²⁹Si in Elliott's model with Majorana exchange and pairing: Casimir bounds

²⁹Si is modelled as six protons and seven neutrons in the sd shell, a finite basis of six oscillator orbitals, outside ¹⁶O. In MeV,
H = −0.02 Q·Q − 0.5 M − 0.4 P,
where Q = Σ √(16π/5) r²Y₂ is Elliott's quadrupole operator within the shell (oscillator length 1), M sums the exchange of positions over all pairs, and P is isovector pairing, which has the eigenvalue 6 on one fully coherent L = S = 0 pair. Bound the ground-state energy E.

After allowing for any numerical error, bounds are rounded outwards (lower ones down, upper ones up). Gaps come from the printed numbers.

E is at least the sum of the terms' separate minima, which group theory bounds. Q·Q = 4C − 3L(L + 1) ≤ 4C, with the SU(3) Casimir C = λ² + μ² + λμ + 3λ + 3μ. The orbital symmetry is a Young diagram of 13 boxes, with at most four columns (for the four spin–isospin states). Its greatest C comes from giving its rows to orbitals (n_z, n_x, n_y) in an extreme order, with λ = Σ(n_z − n_x) and μ = Σ(n_x − n_y). For [4 4 4 1],
4·(2,0,0) + 4·(1,1,0) + 4·(0,2,0) + (1,0,1) = (13, 12, 1), so (λ, μ) = (1, 11) and C = 169.
Another order gives 4·(2,0,0) + 4·(1,1,0) + 4·(1,0,1) + (0,2,0) = (16, 6, 4), so (λ, μ) = (10, 2) and C = 160.
M is fixed by the diagram, as pairs in a row minus pairs in a column: 18 − 15 = 3.
The best eight of the 16 diagrams are:
diagram | quanta | (λ, μ) | C | M | −0.08 C − 0.5 M
[4 4 4 1] | (13, 12, 1) | (1, 11) | 169 | 3 | −15.02
[4 4 3 2] | 4·(2,0,0) + 4·(1,1,0) + 3·(0,2,0) + 2·(1,0,1) = (14, 10, 2) | (4, 8) | 148 | 0 | −11.84
[4 4 3 1 1] | 4·(2,0,0) + 4·(1,1,0) + 3·(0,2,0) + (1,0,1) + (0,1,1) = (13, 11, 2) | (2, 9) | 136 | −2 | −9.88
[4 3 3 3] | 4·(2,0,0) + 3·(1,1,0) + 3·(1,0,1) + 3·(0,2,0) = (14, 9, 3) | (5, 6) | 124 | −3 | −8.42
[4 4 2 2 1] | 4·(2,0,0) + 4·(1,1,0) + 2·(1,0,1) + 2·(0,2,0) + (0,1,1) = (14, 9, 3) | (5, 6) | 124 | −4 | −7.92
[4 3 3 2 1] | 4·(2,0,0) + 3·(1,1,0) + 3·(0,2,0) + 2·(1,0,1) + (0,1,1) = (13, 10, 3) | (3, 7) | 109 | −6 | −5.72
[4 4 2 1 1 1] | 4·(2,0,0) + 4·(1,1,0) + 2·(1,0,1) + (0,2,0) + (0,1,1) + (0,0,2) = (14, 7, 5) | (7, 2) | 94 | −7 | −4.02
[4 3 3 1 1 1] | 4·(2,0,0) + 3·(1,1,0) + 3·(1,0,1) + (0,2,0) + (0,1,1) + (0,0,2) = (14, 6, 6) | (8, 0) | 88 | −9 | −2.54

The SO(5) quasi-spin Casimir gives P = (13 − v)(17 − v)/8 + [t(t + 1) − T(T + 1)]/2, when v nucleons of isospin t are unpaired. For T ≥ 1/2, its greatest values are 24 at (v, t, T) = (1, 1/2, 1/2), 45/2 at (1, 1/2, 3/2), 20 at (1, 1/2, 5/2), 19 at (3, 3/2, 1/2) and 35/2 at (3, 1/2, 1/2). Together, E ≥ −15.02 − 0.4·24 = −24.62 MeV.

The density-matrix conditions DQG (⟨O†O⟩ ≥ 0 for O quadratic in the nucleon operators) and T1, T2 (⟨O†O + OO†⟩ ≥ 0 for cubic O), averaged over isospin with ⟨T²⟩ ≥ 3/4, treat the terms together. The caps Q·Q ≤ 676, M ≤ 3 and P ≤ 24 can be added to them. Gaps to the best upper bound are shares of the quadrupole energy's cap, 13.52 MeV, and the relaxations' means are uncertified.
method | bound | gap | ⟨Q·Q⟩ | ⟨M⟩ | ⟨P⟩ | time
separate minima | ≥ −24.62 | 33% | – | – | – | –
DQG | ≥ −32.59 | 92% | 983.03 | 4.50 | 26.68 | 80 ms
DQG, caps | ≥ −24.62 | 33% | 676.00 | 3.00 | 24.00 | 80 ms
DQG, T1, T2 | ≥ −23.51 | 25% | 666.74 | 3.73 | 20.77 | 0.8 s
DQG, T1, T2, caps | ≥ −23.26 | 23% | 643.72 | 3.00 | 22.21 | 0.8 s
Hartree–Fock | ≤ −17.20 | – | 605.28 | 3.00 | 9.00 | 0.1 s
diagonalization | ≤ −20.11 | – | 590.39 | 2.43 | 17.72 | 8 s

The DQG optimum exceeds Q·Q's cap by 307.03, M's cap by 1.5 and P's cap by 2.68. Adding one cap alone raises its bound to −26.68 for Q·Q, −31.30 for M and −32.04 for P. With T1 and T2, the optimum exceeds M's cap by 0.73. In the best trial state, the terms fall short of their caps by 0.02·(676 − 590.39) ≈ 1.71 MeV (Q·Q), 0.5·(3 − 2.43) ≈ 0.29 MeV (M) and 0.4·(24 − 17.72) ≈ 2.51 MeV (P). In all, −23.26 ≤ E ≤ −20.11 MeV, with the lower bound from the row for DQG, T1, T2 and caps, whose own certificate isn't printed. Since no other term can pass its cap, the ground state has ⟨Q·Q⟩ ≥ (20.11 − 0.5·3 − 0.4·24)/0.02 ≥ 450.